Bottom of the lowest band, from local energies, in a body-centred cubic lattice with space group Ia3̄d

A particle in the infinite continuum has H = −∇² + V, where

V = −10 C₁ − 4 C₂
C₁ = sin 2x cos y sin z + cyclic
C₂ = cos(2x + 2y) + cos(2x − 2y) + cyclic

Lengths are in units of a/2π and energies of (2πħ/a)²/2m, for a cube of side a. Reciprocal vectors G = (h, j, l) have integer entries with h + j + l even, and |G|² = h² + j² + l². Bound the least energy E₀, which is measured from V's mean. “+ cyclic” adds the two images, under x → y → z → x, of all the terms before it in its sum.

Bounds are rounded outwards (lower ones down, upper ones up). Percentages come from the printed numbers.

Term by term V ≥ −(10×3 + 4×6) = −54, and subdividing the cell proves V ≥ v = −24.1. To improve on E₀ ≥ −24.1, write H = (∇ + ∇S)†·(∇ + ∇S) + ε, with S real and periodic. Here ε = V + ∇²S − |∇S|² is the local energy of exp(−S). The first term is nonnegative and annihilates exp(−S), so min ε ≤ E₀ ≤ max ε (Barta).

Build S from C₁ and C₂. Each symmetrized wave C below has −∇²C = tC, so its coefficient in ∇Cᵢ·∇Cⱼ is that in CᵢCⱼ times (tᵢ + tⱼ − t)/2.

wave | t | size at most
C₁ | 6 | 3
C₂ | 8 | 6
C₃ = sin 3x sin 2y cos z − cos 3x sin y sin 2z + cyclic | 14 | 6
C₄ = cos 4x + cos 4y + cos 4z | 16 | 3
C₅ = cos 4x cos 2y − cos 4x cos 2z + cyclic | 20 | 6
C₆ = cos 3x sin 3y sin 2z + cyclic | 22 | 3
C₇ = cos 4x cos 2y cos 2z + cyclic | 24 | 3
C₈ = sin 4x cos 3y sin z + sin 4x cos y sin 3z + cyclic | 26 | 6
C₉ = cos(4x + 4y) + cos(4x − 4y) + cyclic | 32 | 6

C₁² = 3/8 + (1/4) C₁ − (1/16) C₂ + (1/4) C₃ − (1/8) C₄ − (1/8) C₅ − (1/4) C₆ + (1/8) C₇, so |∇C₁|² = 9/4 + (3/4) C₁ − (1/8) C₂ − (1/4) C₃ + (1/4) C₄ + (1/2) C₅ + (5/4) C₆ − (3/4) C₇
C₁C₂ = −(1/2) C₁ + (1/2) C₃ + (1/2) C₆ + (1/2) C₈, so ∇C₁·∇C₂ = −2 C₁ − 2 C₆ − 3 C₈
C₂² = 3 + 2 C₂ + 2 C₄ + 4 C₇ + (1/2) C₉, so |∇C₂|² = 24 + 8 C₂ − 16 C₇ − 4 C₉

For S = s₁C₁ + s₂C₂, ε has mean −2.25 s₁² − 24 s₂², and its terms include C₁ times −10 − 6 s₁ − 0.75 s₁² + 4 s₁s₂ and C₂ times −4 − 8 s₂ + 0.125 s₁² − 8 s₂².

The coefficients −5/3 and −0.5 would make ∇²S cancel V. Tuned for a term-by-term estimate, S = −0.54 C₁ − 0.14 C₂ gives
ε = −1.1265 − 6.6763 C₁ − 3.00035 C₂ + 0.0729 C₃ − 0.0729 C₄ − 0.1458 C₅ − 0.0621 C₆ + 0.5323 C₇ + 0.4536 C₈ + 0.0784 C₉.
The waves add up to at most 44.538 in size, so E₀ ≥ −45.67, which is no better than v.

Tuned for the true minimum, S = −0.56 C₁ − 0.3 C₂ gives
ε = −2.8656 − 6.2032 C₁ − 2.2808 C₂ + 0.0784 C₃ − 0.0784 C₄ − 0.1568 C₅ + 0.28 C₆ + 1.6752 C₇ + 1.008 C₈ + 0.36 C₉.
Subdivision proves −11.39 ≤ ε ≤ 9.9 everywhere.

Since min ε is concave in S, it can be maximized numerically, and then proved by subdivision. The listed waves join S in order of their terms' sizes in the last ε above. The shortfall is measured from the upper end of −9.584 ≤ E₀ ≤ −9.583, which Ritz's method and a Schur complement give in 659 fully symmetric functions (the ground state is positive, so it has that symmetry).

waves in S | rounded coefficients of C₁, C₂ | E₀ ≥ | relative shortfall | time
C₁ and C₂ | −0.56, −0.30 | −11.39 | 19% | 0.5 s
+ C₇, C₈ | −0.73, −0.38 | −10.28 | 7.3% | 0.6 s
+ C₅, C₆, C₉ | −0.75, −0.39 | −10.18 | 6.2% | 0.7 s
+ C₃, C₄ | −0.73, −0.39 | −10.16 | 6.0% | 0.8 s

The dual of the first row minimizes the energy over densities subject only to the uncertainty relation ⟨−∇²⟩ ≥ 9 ⟨C₁⟩²/⟨9/4 + (3/4) C₁ − (1/8) C₂ − (1/4) C₃ + (1/4) C₄ + (1/2) C₅ + (5/4) C₆ − (3/4) C₇⟩ and those for other mixtures of C₁ and C₂. These means are uncertified:

mean of | relaxed density | ground state
C₁ | 0.18 | 0.22
C₂ | 3.5 | 3.2
−∇² | 4.5 | 5.6

Second-order perturbation theory gives −10²×(3/8)/6 − 4²×3/8 ≈ −12.25, which is provably too low, by about 28% of |E₀|.